Two bosons and an impurity in a one-dimensional trap

Two identical bosons A of mass 1 and an atom B of mass 6 move on a continuous line, each in a harmonic trap with ħ = ω = 1. Pairs repel by gδ(x − x′), with g(AA) = 1 and g(AB) = 5. E is the lowest level of odd parity of the internal motion, without the centre of mass's ½.

Bounds are rounded outwards (lower ones down, upper ones up). Gaps come from the printed numbers.

In mass-scaled coordinates this is a plane oscillator, where a pair of reduced mass μ makes a δ line of strength γ = g√μ: 1√(1/2) = 0.70711 for AA and 5√(6/7) = 4.6291 for AB. Each ordering fills a wedge of angle φ, with cos²φ = (1/2) × (6/7)/1² = 3/7 (49.107°) for AAB and cos²φ = (6/7) × (6/7)/6² = 1/49 (81.787°) for ABA. Free levels are 2, 4, 4, 6, 6, 6, 8, 8, …, and hard cores on all three pairs give 1 + 180°/49.107° in AAB, so 2 ≤ E ≤ 4.666.

In the free state with (1, 0) quanta along and across AA, √π V = 0.70711 + 2 × 4.6291 × 3/7 ≈ 4.675, so first order estimates 2 + 4.675/√π = 4.638.

Weinstein weakens each line by letting it act on only n Hermite modes. With G their free resolvent, each negative eigenvalue of 1/γ + G(ε) is a level lifted above ε. Take ε = 3.04 and the mode x exp(−x²/2), which leaves 1.54 for the motion across. On one line G = Γ(−0.52)/2Γ(−0.02) = 0.03507. Between lines whose directions differ by θ, √π G = Σⱼ C(2j, j) 4⁻ʲ cos²ʲ⁻¹θ (cos²θ − 2j sin²θ)/(2j + 2 − ε):
AA and AB, θ = 49.107°: √(3/7) × [−1/1.04 − (5/14)/0.96 − (117/392)/2.96 − (135/784)/4.96 − 0.0892/6.96 + …], so the whole series gives G = −0.55033
AB and the other AB, θ = 180° − 81.787°: −√(1/49) × [−1/1.04 − (95/98)/0.96 − (573/19208)/2.96 − 0.000762/4.96 − 1.82×10⁻⁵/6.96 + …], so G = 0.15971.
On AA and the normalized sum of the AB modes (whose coupling to AA gains √2), 1/γ + G = [[1.41421 + 0.03507, −0.77828], [−0.77828, 0.21602 + 0.03507 + 0.15971]], with eigenvalues −0.0056 and 1.87. Of one free level under 3.04, none can stay, so E ≥ 3.04. At 3.09, [[1.492, −0.767], [−0.767, 0.455]] lifts zero of one, too few.

Rayleigh–Ritz with polynomials in each wedge's polar coordinates gives upper bounds. Gaps are relative to the shift from 2, about 1.09.
n | trial functions | lower | upper | gap | time
1 | 4 | 3.04 | 3.39 | 32% | 70 ms
2 | 12 | 3.0894 | 3.0946 | 0.48% | 70 ms
4 | 40 | 3.09233 | 3.09269 | 0.033% | 90 ms
8 | 84 | 3.092633 | 3.092683 | 0.0046% | 0.12 s
16 | 180 | 3.0926749 | 3.0926826 | 0.00071% | 0.25 s
32 | 288 | 3.0926812 | 3.0926826 | 0.00013% | 0.58 s
So 3.0926812 ≤ E ≤ 3.0926826. Eight modes give 2.645 without AA (whose trial ⟨V⟩ is 0.358) and 2.306 without AB (whose trial ⟨V⟩ is 0.181).

The same methods enclose the other low levels of this symmetry.
level | free | bounds (lower at n = 8) | all cores hard
second | 4 | [4.99895, 4.99911] | 1 + 360°/81.787° ≈ 5.402 in ABA
third | 4 | [5.084592, 5.084620] | 3 + 180°/49.107° ≈ 6.665 in AAB
fourth | 6 | [6.564279, 6.564282] | 3 + 360°/81.787° ≈ 7.402 in ABA
fifth | 6 | [6.93894, 6.93934] | 1 + 360°/49.107° ≈ 8.331 in AAB
sixth | 6 | [7.054890, 7.054944] | 5 + 180°/49.107° ≈ 8.665 in AAB

Scaling all couplings:
g(AA), g(AB) | lower at n = 16 | upper
0.1, 0.5 | 2.2283515 | 2.2283517
0.5, 2.5 | 2.7504998 | 2.7505031
2, 10 | 3.492488 | 3.492501
10, 50 | 4.3091087 | 4.3091134